Boundary terms in a cluster bound for the Hubbard model on the square lattice of staggered dimers at n = 1

Spin-½ electrons move on an infinite two-dimensional lattice with sites A and B in each cell. Each cell's bonds, with the far end's cell offset in brackets, are of three types:
  α (dimers): A–B, with t = 1
  β (between dimers): B–A(1,0), B–A(0,1), with t = 0.3
  γ (between dimers): B–A(1,1), with t = 0.3
Each site has four bonds.

  H = −Σ_bonds t T_ij + Σ_sites (U/2) q_i²,

with T_ij = Σ_σ (c†_iσ c_jσ + h.c.) and q_i = n_i − 1. Here U = 8. There is n = 1 electron per site, and e is the ground-state energy per site.

Take the cluster A00 B00 A01 B01 A11 B11, with sites numbered 1 to 6 in that order. Sites are named by position, so B10 is site B of cell (1,0). Which equalities between the means of equivalent operators raise its lower bound on e most, starting from equal weights?

Bounds are rounded outwards (lower ones down, upper ones up), and a tiny safety margin can shift even round values. Gaps and percentages come from the printed numbers.

Averaging a ground state over the lattice's symmetries keeps its energy and gives equivalent terms equal means. All sites are equivalent. So if a cluster operator h has the same total coefficient, for each type of term, as one cell of H, then 2e = ⟨h⟩, which is at least the lowest level λ of h over all sectors of particle number and Sᶻ. Particle–hole symmetry makes a chemical potential unnecessary. A cluster's means refer to the lowest state of h, or to a mixture if there are several. The cluster has the bonds α 12 34 56, β 23 45, γ 25. Equal weights give
  h = −(1/3)(T_12 + T_34 + T_56) − 0.3(T_23 + T_25 + T_45) + (4/3)(q_1² + q_2² + q_3² + q_4² + q_5² + q_6²),
and e ≥ −0.3019. The largest sector has 400 states. Some of the means that should agree are (uncertified)
  q_1² 0.050, q_2² 0.083, q_3² 0.066;
  T_12 0.820, T_34 0.793.

Upper bounds come from trial states. Uncorrelated sites, filled at random so as to minimize just the on-site terms, have energy 0. A Hartree–Fock state (local spins up to 0.48, hardly any net spin) gives e ≤ −0.1572. Separate strips holding 5/6 of the bonds, in matrix-product states of bond dimension 120, give e ≤ −0.2496. A gap is the distance from a lower bound to −0.2496, relative to the energy 0.2496 gained over the uncorrelated sites.

If operators F and G are equivalent in the lattice, a multiple of F − G may be added to h, and the best one forces ⟨F⟩ = ⟨G⟩. Below, operators are averaged over the permutations generated by (1 6)(2 5)(3 4). We write S_i for the spin at i, Y_ij = Σ_σ (c†_iσ c_jσ + h.c.)(n_i,−σ − n_j,−σ)² and S_ij = ½ c†_i σ c_j + h.c. (σ being the Pauli matrices). For the five types of operator whose means disagree most, among simple ones on up to three orbitals, imposing just the most violated relation gives
  q_2² − q_1², with mean 0.033: e ≥ −0.2802;
  T_12 − T_34, with mean 0.027: e ≥ −0.3019;
  S_1·S_24 − S_3·S_46, with mean 0.025: e ≥ −0.3016;
  Y_12 − Y_34, with mean 0.025: e ≥ −0.3019;
  S_3·S_24 − S_2·S_13, with mean 0.023: e ≥ −0.3016.
Each step below makes such trials and keeps the best, reoptimizing all coefficients. An arrow is a translation, and ~ another symmetry.
step | F | G | their sites | ⟨F⟩, ⟨G⟩ before | both after | lower bound | its rise as a share of the starting gap
1 | q_2² | q_1² | B00 ~ A00 | 0.083, 0.050 | 0.067 | −0.2802 | 41%
2 | S_3·S_24 | S_2·S_13 | A01 B00 B01 ~ B00 A00 A01 | −0.035, −0.093 | −0.051 | −0.2785 | 3.3%
3 | S_1·S_24 | S_3·S_46 | A00 B00 B01 ~ A01 B01 B11 | 0.087, 0.081 | 0.085 | −0.2783 | 0.4%
4 | q_1² | q_3² | A00 → A01 | 0.067, 0.060 | 0.065 | −0.2780 | 0.6%
5 | T_34 | T_12 | A01 B01 → A00 B00 | 0.892, 0.876 | 0.883 | −0.2777 | 0.6%
6 | S_3·S_4 | S_1·S_2 | A01 B01 → A00 B00 | −0.653, −0.667 | −0.667 | −0.2769 | 1.5%

Steps 2, 3 and 6 bring in operators that h did not contain. Rounded to three decimals, the final certificate adds to h
  4.131(q_2² − q_1²) + 0.204(S_3·S_24 − S_2·S_13) + 0.018(S_1·S_24 − S_3·S_46) + 1.71(q_1² − q_3²) + 0.194(T_34 − T_12) + 0.211(S_3·S_4 − S_1·S_2).
With 0, 1, 2, … electrons the lowest levels are about 8.00, 4.22, 0.98, 0.35, −0.21, −0.38, −0.554, −0.38, −0.21, 0.35, 0.98, 4.22, 8.00. The proved minimum gives e ≥ −0.5537/2 ≥ −0.2769.

Optimizing the weights of H's terms imposes 3 relations and gives −0.2801. Whole families, with P_ij = c†_i↑ c†_i↓ c_j↓ c_j↑ + h.c., X_ij = Σ_σ (c†_iσ c_jσ + h.c.)(n_i,−σ − ½) and R_kij = c†_k↑ c†_k↓ (c_i↓ c_j↑ + c_j↓ c_i↑) + h.c., add to that:
family | more relations | lower bound | share of that gap closed
+ q_k² S_i·S_j | 6 | −0.2776 | 8.2%
+ S_k·S_ij | 2 | −0.2777 | 7.9%
+ X_ij | 2 | −0.2779 | 7.2%
+ q_i² q_j² | 2 | −0.2780 | 6.9%
+ q_k² T_ij | 4 | −0.2781 | 6.6%
+ R_kij | 2 | −0.2781 | 6.6%
+ q_k T_ij | 2 | −0.2782 | 6.2%
+ P_ij | 2 | −0.2782 | 6.2%
+ q_i q_j | 2 | −0.2784 | 5.6%
+ Y_ij | 1 | −0.2790 | 3.6%
+ S_i·S_j | 2 | −0.2794 | 2.3%
+ the families on up to two orbitals together | 11 | −0.2771 | 10%
+ the families on up to three orbitals together | 27 | −0.2766 | 11%
The first eight families' largest mismatches at the optimized weights are q_3² S_4·S_6 0.001 against q_1² S_2·S_4 −0.003; S_3·S_24 −0.036 against S_2·S_13 −0.090; X_35 0.006 against X_13 −0.021; q_1² q_3² 0.007 against q_2² q_4² 0.004; q_1² T_23 0.028 against q_3² T_45 0.014; R_324 0.045 against R_213 0.041; q_2 T_13 −0.041 against q_3 T_24 −0.045; P_24 −0.001 against P_13 −0.003.
The last row took 0.7 s from a warm start, and the six chosen relations reach 99% of its gain over their starting point.

The gap 0.0270 of the best bound splits among the terms of H by the difference of their uncertified means:
term | coefficient per site | mean in the bound | in the best trial state | part of the gap
q_i² | 4 | 0.0648 | 0.0561 | −0.035
T_ij on α bonds | −0.5 | 0.8880 | 0.8926 | −0.002
T_ij on β bonds | −0.3 | 0.2266 | 0.0532 | 0.052
T_ij on γ bonds | −0.15 | 0.1595 | 0.0796 | 0.012

Result: −0.2766 ≤ e ≤ −0.2496, a gap of 11%. The lower bound comes from adding the families on up to three orbitals together, by a separate certificate that is not shown. The best mean-field energy found, −0.1572, is too high by 0.0924 to 0.1194.